The equation of state of the t–J model on the sawtooth chain

Spin-½ electrons move on an infinite one-dimensional lattice with sites A and B in each cell, and the operators c are projected so that no site is doubly occupied. Each cell's bonds, with the far end's cell offset in brackets, are of two types:
  α (base): A–A(1)
  β (teeth): A–B, B–A(1)
Coordination numbers are 4 for A, and 2 for B.

  H = Σ_bonds [−t T_ij + J(S_i·S_j − (1/4) n_i n_j)],

with T_ij = Σ_σ (c†_iσ c_jσ + h.c.), n_i = n_i↑ + n_i↓ and S_i the spin at i. Here t = 1 and J = 0.2. Let e(n) be the ground-state energy per site at n electrons per site. What do bounds on it prove about the chemical potential, the charge gap at n = 1/2 and phase separation?

Bounds are rounded outwards (lower ones down, upper ones up), the lines' intercepts down and trial values Φ up. Percentages come from the printed numbers.

Lower bounds come from Anderson's argument. In a symmetry-averaged state equivalent terms have equal means, so one cell of H − μ Σ n_i has the same mean as any cluster operator h with the same total coefficient for each type of term. That mean is at least the lowest level of h over all particle numbers. The coefficients are optimized on the sites A0 B0 A1 B1 A2, and then on A0 B0 A1 B1 A2 B2 A3 B3 A4, there with T_ij and S_i·S_j allowed on further pairs, in 2 s a point. Sites are named by position, so B1 is site B of cell 1. Upper bounds are from matrix-product states of bond dimension up to 56. The gap between the two is given relative to the energy that the upper bound gains over uncorrelated sites, filled at random.

At n = 1/2, with sites numbered from 1 as listed, the coefficients on five sites, at μ = 0.25, round to
  h = −(T_13 + T_35)/2 − 0.44(T_12 + T_45)/2 − 1.56(T_23 + T_34)/2 + 0.2(S_1·S_3 + S_3·S_5)/2 − 0.12(S_1·S_2 + S_4·S_5)/2 + 0.52(S_2·S_3 + S_3·S_4)/2 − 0.05(n_1 n_3 + n_3 n_5)/2 + 0.08(n_1 n_2 + n_4 n_5)/2 − 0.18(n_2 n_3 + n_3 n_4)/2 − 0.31(n_1 + n_5)/2 + 0.06 n_3 − 0.25(n_2 + n_4)/2.
With 0, 1, 2, … electrons the lowest levels are about 0.00, −1.47, −2.115, −2.115, −1.91, −0.97. The proved minimum gives e ≥ [−2.1154 + 0.25]/2 = −0.9327. A separate certificate, not shown, has less rounded coefficients, and its own minimum over all particle numbers gives −0.9326.

The table's other lower bounds, including all those on 9 sites, come from separate certificates that are not shown. Unless stated otherwise, what follows uses the better lower bound in each row. Each certificate holds at every density, as a line of slope μ below e(n).
n | lower bound, 5 sites | lower bound, 9 sites | upper bound | uncorrelated sites | gap | the better bound's line
1/6 | −0.5394 | −0.5052 | −0.4910 | −0.0021 | 2.9% | −0.0767 − 2.571n
1/4 | −0.7191 | −0.6863 | −0.6650 | −0.0047 | 3.2% | −0.2671 − 1.677n
1/3 | −0.8571 | −0.8057 | −0.7813 | −0.0083 | 3.2% | −0.4674 − 1.015n
1/2 | −0.9326 | −0.8861 | −0.8653 | −0.0188 | 2.5% | −0.9301 + 0.088n
2/3 | −0.8321 | −0.8022 | −0.7879 | −0.0333 | 1.9% | −1.3442 + 0.813n
3/4 | −0.7390 | −0.7156 | −0.7024 | −0.0422 | 2.0% | −1.6441 + 1.238n
5/6 | −0.6196 | −0.5874 | −0.5743 | −0.0521 | 2.5% | −2.2358 + 1.978n
Exactly, e(0) = 0.

Since e is convex, its slopes on either side of n lie between those of any chords to a lower and a higher density. The best chords give:
  n = 1/6: μ ≥ (−0.5052 − 0)/(1/6) ≥ −3.04 and μ ≤ (−0.6650 + 0.5052)/(1/12) ≤ −1.91
  n = 1/4: μ ≥ (−0.6863 + 0.4910)/(1/12) ≥ −2.35 and μ ≤ (−0.7813 + 0.6863)/(1/12) ≤ −1.14
  n = 1/3: μ ≥ (−0.8057 + 0.6650)/(1/12) ≥ −1.69 and μ ≤ (−0.8653 + 0.8057)/(1/6) ≤ −0.35
  n = 1/2: μ ≥ (−0.8861 + 0.7813)/(1/6) ≥ −0.63 and μ ≤ (−0.7879 + 0.8861)/(1/6) ≤ 0.59
  n = 2/3: μ ≥ (−0.8022 + 0.8653)/(1/6) ≥ 0.37 and μ ≤ (−0.7024 + 0.8022)/(1/12) ≤ 1.20
  n = 3/4: μ ≥ (−0.7156 + 0.7879)/(1/12) ≥ 0.86 and μ ≤ (−0.5743 + 0.7156)/(1/12) ≤ 1.70
  n = 5/6: μ ≥ (−0.5874 + 0.7024)/(1/12) ≥ 1.38
The charge gap at n = 1/2, the jump of the slope, is at most 0.59 + 0.63 = 1.22. Chords cannot show that it is positive.

If two densities coexist, e is linear between them. That rules out these pairs, and any that enclose them:
  0 and 1/4: mixed with weights 1/3 and 2/3, they have energy at least −0.4576, but e(1/6) ≤ −0.4910;
  1/6 and 1/3: mixed with weights 1/2 and 1/2, they have energy at least −0.6555, but e(1/4) ≤ −0.6650;
  1/4 and 1/2: mixed with weights 2/3 and 1/3, they have energy at least −0.7529, but e(1/3) ≤ −0.7813;
  1/3 and 2/3: mixed with weights 1/2 and 1/2, they have energy at least −0.8040, but e(1/2) ≤ −0.8653;
  1/2 and 3/4: mixed with weights 1/3 and 2/3, they have energy at least −0.7725, but e(2/3) ≤ −0.7879;
  2/3 and 5/6: mixed with weights 1/2 and 1/2, they have energy at least −0.6948, but e(3/4) ≤ −0.7024.

At a given μ the density minimizes e − μn. A line a + sn and a trial value Φ of e − μn then require a + (s − μ)n ≤ Φ.
  At μ = −1.5 the state with n = 1/4 reaches −0.2900, so n ≥ (−0.2900 + 0.0767)/(−2.571 + 1.5) ≥ 0.19 and n ≤ (−0.2900 + 0.4674)/(−1.015 + 1.5) ≤ 0.37.
  At μ = −1 the state with n = 1/3 reaches −0.4479, so n ≥ (−0.4479 + 0.2671)/(−1.677 + 1) ≥ 0.26 and n ≤ (−0.4479 + 0.9301)/(0.088 + 1) ≤ 0.45.
  At μ = 0 the state with n = 1/2 reaches −0.8653, so n ≥ (−0.8653 + 0.4674)/(−1.015) ≥ 0.39 and n ≤ (−0.8653 + 1.3442)/0.813 ≤ 0.59.
  At μ = 1 the state with n = 2/3 reaches −1.4545, so n ≥ (−1.4545 + 1.3442)/(0.813 − 1) ≥ 0.58 and n ≤ (−1.4545 + 1.6441)/(1.238 − 1) ≤ 0.80.